The order of the low levels of LiH₄⁵⁺ (centred square, R = 1.5 bohr)

Two electrons move in the continuum around fixed nuclei: H(1), H(2), H(3) and H(4) go round a square, at a distance R from Li at its centre, where R = 1.5. In atomic units Ĥ = h₁ + h₂ + 1/r₁₂, with h = −∇²/2 − 3/r_Li − 1/r_H(1) − 1/r_H(2) − 1/r_H(3) − 1/r_H(4). Energies omit the nuclear repulsion, 4·3/1.5 + 4·1/2.1213 + 2·1/3 ≈ 10.552. The point group is D4h, with Li at (0, 0, 0) and H(1) at (1.50, 0, 0) and the others placed by symmetry. Levels are numbered 1¹A₁g, 2¹A₁g, … in each sector. How much of their order can be proved?

Bounds are rounded outwards (lower ones down, upper ones up). Gaps come from the printed numbers.

The states of h below −1.11 are counted by the eigenvalues above 1 of its Birman–Schwinger kernel. Expanding that in 1925 Sturmians, with a bound on the rest, shows that eigenvalue number 31 is at most 0.975, so there are only 30: 6×a₁g + 5×eu + 4×a₂u + 2×b₁g + 2×b₂g + 2×eg + b₂u + b₁u. Gaussian orbitals |i⟩ approximate those, and 2×eu + b₁g + 3×a₁g + b₂g + 2×a₂u + eg more allow for correlation. Bounds on their residuals prove h ≥ Σ eᵢ|i⟩⟨i| − 1.11(1 − P), where P projects on all 43. These are the main ones used below, with their radius about the centre of charge, their mean inverse distance from each kind of centre (which shows where they sit) and their e:

orbital | √⟨r²⟩ | ⟨1/r_Li⟩ | ⟨1/r_H(1)⟩ | e
1a₁g | 0.577 | 3.00 | 0.67 | −7.171
1eu | 1.41 | 0.89 | 0.71 | −3.784
2a₁g | 1.63 | 1.02 | 0.68 | −3.527
1a₂u | 1.39 | 0.94 | 0.56 | −3.288
1b₁g | 1.8 | 0.64 | 0.75 | −2.861
1b₂g | 2.0 | 0.59 | 0.54 | −2.343
3a₁g | 2.1 | 0.60 | 0.49 | −2.201
1eg | 2.1 | 0.57 | 0.49 | −2.178
2eu | 2.5 | 0.62 | 0.48 | −2.040
4a₁g | 3.0 | 0.56 | 0.40 | −1.850
2a₂u | 2.8 | 0.54 | 0.39 | −1.849

Without repulsion a configuration has its bare energy, the sum of its e. A state with an electron outside P is only known to lie above −7.171 − 1.11 = −8.281, a ceiling on every bound from these orbitals. Bazley's projection restores part of the repulsion: by Cauchy–Schwarz, 1/r₁₂ is at least the operator that is (Q r₁₂ Q)⁻¹ on a set Q of configurations and 0 elsewhere, so that replacement lowers every level. Here Q holds all 1849 products, and the true Ĥ in the same space gives upper bounds (37 s). Each gap is relative to the level's distance below the one-electron ion at −7.169.

level | leading configuration (uncertified) | its bare energy | lower | upper | gap
1¹A₁g | (1a₁g)² 97% | −7.171 − 7.171 = −14.342 | −12.748 | −12.608 | 2.6%
1³Eu | 1a₁g 1eu 98% | −7.171 − 3.784 = −10.955 | −10.214 | −10.199 | 0.50%
1¹Eu | 1a₁g 1eu 96% | −7.171 − 3.784 = −10.955 | −10.128 | −10.095 | 1.1%
1³A₁g | 1a₁g 2a₁g 98% | −7.171 − 3.527 = −10.698 | −10.034 | −10.021 | 0.46%
2¹A₁g | 1a₁g 2a₁g 93% | −7.171 − 3.527 = −10.698 | −9.885 | −9.822 | 2.4%
1³A₂u | 1a₁g 1a₂u 97% | −7.171 − 3.288 = −10.459 | −9.699 | −9.685 | 0.56%
1¹A₂u | 1a₁g 1a₂u 94% | −7.171 − 3.288 = −10.459 | −9.610 | −9.581 | 1.2%
1³B₁g | 1a₁g 1b₁g 99% | −7.171 − 2.861 = −10.032 | −9.439 | −9.420 | 0.84%
1¹B₁g | 1a₁g 1b₁g 98% | −7.171 − 2.861 = −10.032 | −9.433 | −9.410 | 1.0%
1³B₂g | 1a₁g 1b₂g 97% | −7.171 − 2.343 = −9.514 | −8.973 | −8.962 | 0.61%
1¹B₂g | 1a₁g 1b₂g 97% | −7.171 − 2.343 = −9.514 | −8.970 | −8.957 | 0.73%
2³A₁g | 1a₁g 3a₁g 96% | −7.171 − 2.201 = −9.372 | −8.839 | −8.827 | 0.72%
3¹A₁g | 1a₁g 3a₁g 93% | −7.171 − 2.201 = −9.372 | −8.833 | −8.818 | 0.91%
1³Eg | 1a₁g 1eg 96% | −7.171 − 2.178 = −9.349 | −8.830 | −8.817 | 0.79%
1¹Eg | 1a₁g 1eg 96% | −7.171 − 2.178 = −9.349 | −8.826 | −8.813 | 0.79%
2³Eu | 1a₁g 2eu 91% | −7.171 − 2.040 = −9.211 | −8.719 | −8.701 | 1.2%
2¹Eu | 1a₁g 2eu 83% | −7.171 − 2.040 = −9.211 | −8.680 | −8.647 | 2.2%
3³A₁g | 1a₁g 4a₁g 94% | −7.171 − 1.850 = −9.021 | −8.615 | −8.601 | 0.98%
4¹A₁g | 1a₁g 4a₁g 84% | −7.171 − 1.850 = −9.021 | −8.572 | −8.533 | 2.9%
2³A₂u | 1a₁g 2a₂u 91% | −7.171 − 1.849 = −9.020 | −8.568 | −8.553 | 1.1%
2¹A₂u | 1a₁g 2a₂u 84% | −7.171 − 1.849 = −9.020 | −8.531 | −8.505 | 1.9%

The same calculation puts every other level at −8.436 or above, so exactly 8·1 + 3·2 + 7·3 + 3·6 = 53 states lie lower, counting each level's spin and spatial degeneracy. The proved order is 1¹A₁g < 1³Eu < 1¹Eu < 1³A₁g < 2¹A₁g < 1³A₂u < 1¹A₂u < {1³B₁g, 1¹B₁g} < {1³B₂g, 1¹B₂g} < {2³A₁g, 3¹A₁g, 1³Eg, 1¹Eg} < 2³Eu < 2¹Eu < 3³A₁g < {4¹A₁g, 2³A₂u} < 2¹A₂u, with chains of overlapping enclosures in braces. Within braces, 2³A₁g lies below 1¹Eg.

Separate Temple–Lehmann bounds with correlated Gaussians narrow 1¹A₁g to [−12.61867929, −12.61866989], 1³Eu to [−10.201417, −10.201215] and 1¹Eu to [−10.099348, −10.099085].

Where one configuration makes up at least half of both a triplet and a singlet of the same symmetry, the best of these enclosures test Hund's rule. The means are those of the pure configuration in each spin:

configuration | levels | ⟨r₁₂⟩ | ⟨1/r₁₂⟩ | singlet − triplet | lower level
1a₁g 1eu | 1³Eu, 1¹Eu | 1.49, 1.36 | 0.785, 0.937 | [0.101867, 0.102332] | triplet
1a₁g 2a₁g | 1³A₁g, 2¹A₁g | 1.64, 1.59 | 0.696, 0.917 | [0.136, 0.212] | triplet
1a₁g 1a₂u | 1³A₂u, 1¹A₂u | 1.45, 1.33 | 0.814, 0.978 | [0.075, 0.118] | triplet
1a₁g 1b₁g | 1³B₁g, 1¹B₁g | 1.80, 1.80 | 0.625, 0.643 | [−0.013, 0.029] | undecided
1a₁g 1b₂g | 1³B₂g, 1¹B₂g | 1.99, 1.98 | 0.577, 0.590 | [−0.008, 0.016] | undecided
1a₁g 3a₁g | 2³A₁g, 3¹A₁g | 2.01, 2.00 | 0.574, 0.596 | [−0.006, 0.021] | undecided
1a₁g 1eg | 1³Eg, 1¹Eg | 2.06, 2.05 | 0.559, 0.570 | [−0.009, 0.017] | undecided
1a₁g 2eu | 2³Eu, 2¹Eu | 2.39, 2.35 | 0.546, 0.633 | [0.021, 0.072] | triplet
1a₁g 4a₁g | 3³A₁g, 4¹A₁g | 2.88, 2.87 | 0.433, 0.507 | [0.029, 0.082] | triplet
1a₁g 2a₂u | 2³A₂u, 2¹A₂u | 2.63, 2.61 | 0.489, 0.553 | [0.022, 0.063] | triplet